Bottom of the lowest band, from local energies, in a body-centred cubic lattice with space group I2₁3

A particle in the infinite continuum has H = −∇² + V, where

V = −0.4 C₁ + 0.5 C₂
C₁ = sin(x + y) + sin(x − y) + cyclic
C₂ = cos 2x + cos 2y + cos 2z

Lengths are in units of a/2π and energies of (2πħ/a)²/2m, for a cube of side a. Reciprocal vectors G = (h, j, l) have integer entries with h + j + l even, and |G|² = h² + j² + l². Bound the least energy E₀, which is measured from V's mean. “+ cyclic” adds the two images, under x → y → z → x, of all the terms before it in its sum.

Bounds are rounded outwards (lower ones down, upper ones up). Percentages come from the printed numbers.

Term by term V ≥ −(0.4×6 + 0.5×3) = −3.9, and subdividing the cell proves V ≥ v = −1.93. To improve on E₀ ≥ −1.93, write H = (∇ + ∇S)†·(∇ + ∇S) + ε, with S real and periodic. Here ε = V + ∇²S − |∇S|² is the local energy of exp(−S). The first term is nonnegative and annihilates exp(−S), so min ε ≤ E₀ ≤ max ε (Barta).

Build S from C₁ and C₂. Each symmetrized wave C below has −∇²C = tC, so its coefficient in ∇Cᵢ·∇Cⱼ is that in CᵢCⱼ times (tᵢ + tⱼ − t)/2.

wave | t | size at most
C₁ | 2 | 6
C₂ | 4 | 3
C₃ = sin 2x cos y sin z + cyclic | 6 | 3
C₄ = cos 2x sin y cos z + cyclic | 6 | 3
C₅ = cos(2x + 2y) + cos(2x − 2y) + cyclic | 8 | 6
C₆ = sin(3x + y) + sin(3x − y) + cyclic | 10 | 6
C₇ = sin(3x + z) − sin(3x − z) + cyclic | 10 | 6
C₈ = cos 4x + cos 4y + cos 4z | 16 | 3

C₁² = 3 + 4 C₃ − (1/2) C₅, so |∇C₁|² = 6 − 4 C₃ + C₅
C₁C₂ = 2 C₄ + (1/2) C₆ + (1/2) C₇, so ∇C₁·∇C₂ = −C₆ − C₇
C₂² = 3/2 + C₅ + (1/2) C₈, so |∇C₂|² = 6 − 2 C₈

For S = s₁C₁ + s₂C₂, ε has mean −6 s₁² − 6 s₂², and its terms include C₁ times −0.4 − 2 s₁ and C₂ times 0.5 − 4 s₂.

The coefficients −0.2 and 0.125 would make ∇²S cancel V. Tuned for a term-by-term estimate, S = −0.19 C₁ + 0.12 C₂ gives
ε = −0.303 − 0.02 C₁ + 0.02 C₂ + 0.1444 C₃ − 0.0361 C₅ − 0.0456 C₆ − 0.0456 C₇ + 0.0288 C₈.
The waves add up to at most 1.4634 in size, so E₀ ≥ −1.767.

Tuned for the true minimum, S = −0.15 C₁ + 0.11 C₂ gives
ε = −0.2076 − 0.1 C₁ + 0.06 C₂ + 0.09 C₃ − 0.0225 C₅ − 0.033 C₆ − 0.033 C₇ + 0.0242 C₈.
Subdivision proves −0.518 ≤ ε ≤ 0.35 everywhere.

Since min ε is concave in S, it can be maximized numerically, and then proved by subdivision. The listed waves join S in order of their terms' sizes in the last ε above. The shortfall is measured from the upper end of −0.3074 ≤ E₀ ≤ −0.3073, which Ritz's method and a Schur complement give in 628 fully symmetric functions (the ground state is positive, so it has that symmetry).

waves in S | rounded coefficients of C₁, C₂ | E₀ ≥ | relative shortfall | time
C₁ and C₂ | −0.15, 0.11 | −0.492 | 60% | 0.1 s
+ C₃, C₆ | −0.16, 0.12 | −0.412 | 34% | 0.5 s
+ C₄, C₅, C₇, C₈ | −0.18, 0.12 | −0.339 | 10% | 0.5 s
+ 8 more from the previous row's ε | −0.18, 0.12 | −0.330 | 7.4% | 0.7 s

Add one wave to C₁ and C₂ and optimize again. C₅ with a rounded coefficient of −0.00051 gives E₀ ≥ −0.486 (removing 3.2% of the shortfall), C₆ with −0.0025 gives −0.449 (23%) and C₇ with −0.0012 gives −0.484 (4.3%). C₃, C₄ and C₈ each remove little or nothing.

Second-order perturbation theory gives −0.4²×3/2 − 0.5²×(3/2)/4 ≈ −0.3338, which is provably too low, by about 8.6% of |E₀|.